Casimir bounds for spins 3/2 on a polyhedron of 3 triangles, 5 quadrilaterals and 1 heptagon

All 11 sites have spin s = 3/2. H = Σ J Sᵢ·Sⱼ over 18 bonds:
J = 1 on the path 1–2–…–11, 1–6, 1–10, 2–9, 3–6, 4–6, 5–7, 6–11, 8–11
Bound E₀, the lowest of its 4,194,304 energies, by splitting H into solvable pieces.

Bounds are rounded outwards (lower ones down, upper ones up). Gaps, the slack and its shares come from the printed numbers.

If H is a sum of pieces, E₀ is at least the sum of their lowest eigenvalues. S(A) sums the spins on the sites A, so S(A)² = Σ s(s+1) + 2Σ Sᵢ·Sⱼ. Two such spins of sizes a and b, coupled to c (written a ⊗ b → c), have S(A)·S(B) = [c(c+1) − a(a+1) − b(b+1)]/2. Images are under (1 11)(2 8)(3 7)(4 5).

Minimizing each bond, E₀ ≥ −18×(3/2)×(3/2 + 1) = −67.5. That would need S₆·S(1,3,4,5,7,11) = −6×3.75 = −22.5, below its minimum −15.

A star is a site with some of its neighbours. A linear program shares the couplings among stars:
  0.5 S₆·S(1,3,4,5,7,11) ≥ −0.5×(3/2)×(9 + 1) = −7.5
  0.5 S₁·S(2,6,10) ≥ −0.5×(3/2)×(9/2 + 1) = −4.125; likewise S₁₁·S(6,8,10)
  0.5 S₂·S(1,3,9) ≥ −0.5×(3/2)×(9/2 + 1) = −4.125; likewise S₈·S(7,9,11)
  0.5 S₃·S(2,4,6) ≥ −0.5×(3/2)×(9/2 + 1) = −4.125; likewise S₇·S(5,6,8)
  0.5 S₄·S(3,5,6) ≥ −0.5×(3/2)×(9/2 + 1) = −4.125; likewise S₅·S(4,6,7)
  0.5 S₉·S(2,8,10) ≥ −0.5×(3/2)×(9/2 + 1) = −4.125
  0.5 S₁₀·S(1,9,11) ≥ −0.5×(3/2)×(9/2 + 1) = −4.125
Pairs in several pieces get their full J: 2×0.5 = 1 on 1–2, 1–6, 1–10, 2–3, 2–9, 3–4, 3–6, 4–5, 4–6, 9–10 (and pairs equivalent by symmetry). So E₀ ≥ −7.5 − 2×4.125 − 2×4.125 − 2×4.125 − 2×4.125 − 4.125 − 4.125 = −48.75. No weights do better: ⟨Sᵢ·Sⱼ⟩ = −3 on 1–2, 1–6, 2–3, 3–4, 4–5, 5–7, 6–11, 7–8, 8–11; −2.25 on 1–10, 2–9, 3–6, 4–6, 5–6, 6–7, 8–9, 10–11; −3.75 on 9–10 obeys all such inequalities at this energy. But it makes S(3,4,6)² = 11.25 + 2×(−3 − 2×2.25) = −3.75, below its minimum 0.75.

Adding triangles:
  S₂·S(1,3,9) ≥ −(3/2)×(9/2 + 1) = −8.25; likewise S₈·S(7,9,11)
  S₁₀·S(1,9,11) ≥ −(3/2)×(9/2 + 1) = −8.25
  0.5 S(3,4,6)² ≥ 0.5×(1/2)×(3/2) = 0.375; likewise S(5,6,7)²
  S₆·S(1,11) ≥ −(3/2)×(3 + 1) = −6
  S₄·S₅ ≥ −(3/2)×(3/2 + 1) = −3.75
Subtract the squares' s(s+1) terms, 3×3.75 = 11.25. So E₀ ≥ −2×8.25 − 8.25 + 2×0.375 − 6 − 3.75 − 11.25 = −45. Bicliques such as S(1,3)·S(2,6) gain nothing.

Any state's mean energy bounds E₀ from above. A collinear state with 2, 4, 6, 8, 10 down frustrates 4–6, 5–7 and gives −16×2.25 + 2×2.25 = −31.5. In a coupled state Sᵢ acts as gᵢS(A) (projection theorem), with g = 1 at first. Joining A to B adds the energy K times the product S(A)·S(B), where K = Σ J gᵢgⱼ over the bonds between them:
  Align S(1,3,9) to 9/2: g = 1/3.
  Align S(4,7) to 3: g = 1/2.
  Align S(6,8) to 3: g = 1/2.
  S(1,3,9) with S₂, 9/2 ⊗ 3/2 → 3: product (12 − 24.75 − 3.75)/2 = −8.25, K = 3×1×(1/3) = 1, energy −8.25; g scales by (24.75 − 8.25)/12 = 11/8 and −3/8.
  S(4,7) with S₅, 3 ⊗ 3/2 → 3/2: product (3.75 − 12 − 3.75)/2 = −6, K = 2×1×(1/2) = 1, energy −6; g scales by (12 − 6)/3.75 = 8/5 and −3/5.
  S(1,2,3,9) with S₁₁, 3 ⊗ 3/2 → 9/2: product (24.75 − 12 − 3.75)/2 = 4.5, K = 0, energy 0; g scales by (12 + 4.5)/24.75 = 2/3 and 1/3.
  S(1,2,3,9,11) with S₁₀, 9/2 ⊗ 3/2 → 3: product (12 − 24.75 − 3.75)/2 = −8.25, K = 2×1×(11/36) + 1×(1/3) = 17/18, energy −187/24; g scales by (24.75 − 8.25)/12 = 11/8 and −3/8.
  S(1,2,3,9,10,11) with S(4,5,7), 3 ⊗ 3/2 → 9/2: product (24.75 − 12 − 3.75)/2 = 4.5, K = 1×(121/288)×(4/5) = 121/360, energy 1.5125; g scales by (12 + 4.5)/24.75 = 2/3 and 1/3.
  S(1…5,7,9,10,11) with S(6,8), 9/2 ⊗ 3 → 3/2: product (3.75 − 24.75 − 12)/2 = −16.5, K = 3×1×(121/432)×(1/2) + 3×1×(4/15)×(1/2) + 1×(−1/5)×(1/2) + 2×1×(11/36)×(1/2) = 1477/1440, energy −16247/960.
So E₀ ≤ −8.25 − 6 − 187/24 + 1.5125 − 16247/960 = −2397/64, with S = 3/2.

method | certified E₀ | relative gap to −39.526
18 bonds | ≥ −67.500 | 71%
+ 97 stars | ≥ −48.750 | 23%
+ 3 triangles | ≥ −45.000 | 14%
+ 7 bicliques | ≥ −45.000 | 14%
+ mixtures of S(A)², S(B)², S(A)·S(B) on pairs, ≤ 6 connected sites, stars or bicliques (0.4 s) | ≥ −42.664 | 7.9%
SDP, ⟨O†O⟩ ≥ 0 for O linear in the spins (31 moments, <0.1 s) | ≥ −54.644 | 38%
SDP, O quadratic (827 moments, 0.8 s) | ≥ −39.952 | 1.1%
collinear | ≤ −31.500 | 20%
coupled | ≤ −37.453 | 5.2%
matrix-product state (80 multiplets kept, S = 1/2, 3 s) | ≤ −39.526 | 0

Uncertified ⟨Sᵢ·Sⱼ⟩, averaged over images, in the matrix-product state (coupled state in brackets): −2.67 (−2.64) on 1–2, −2.59 (−2.42) on 1–6, −2.67 (−2.64) on 1–10, −2.46 (−2.48) on 2–3, −2.59 (−2.53) on 2–9, −2.16 (−0.74) on 3–4, −2.01 (−2.26) on 3–6, −3.04 (−3.00) on 4–5, 0.26 (−0.28) on 4–6, −2.68 (−2.52) on 9–10. The last split's slack, −39.526 + 45 = 5.474, divides among its pieces by how far their means in that state (from unrounded correlations) exceed their minima:
piece | mean | minimum | share with images
0.5 S(3,4,6)² | 1.71 | 0.375 | 49%
S₂·S(1,3,9) | −7.72 | −8.25 | 19%
S₆·S(1,11) | −5.19 | −6 | 15%
S₄·S₅ | −3.04 | −3.75 | 13%
S₁₀·S(1,9,11) | −8.03 | −8.25 | 4%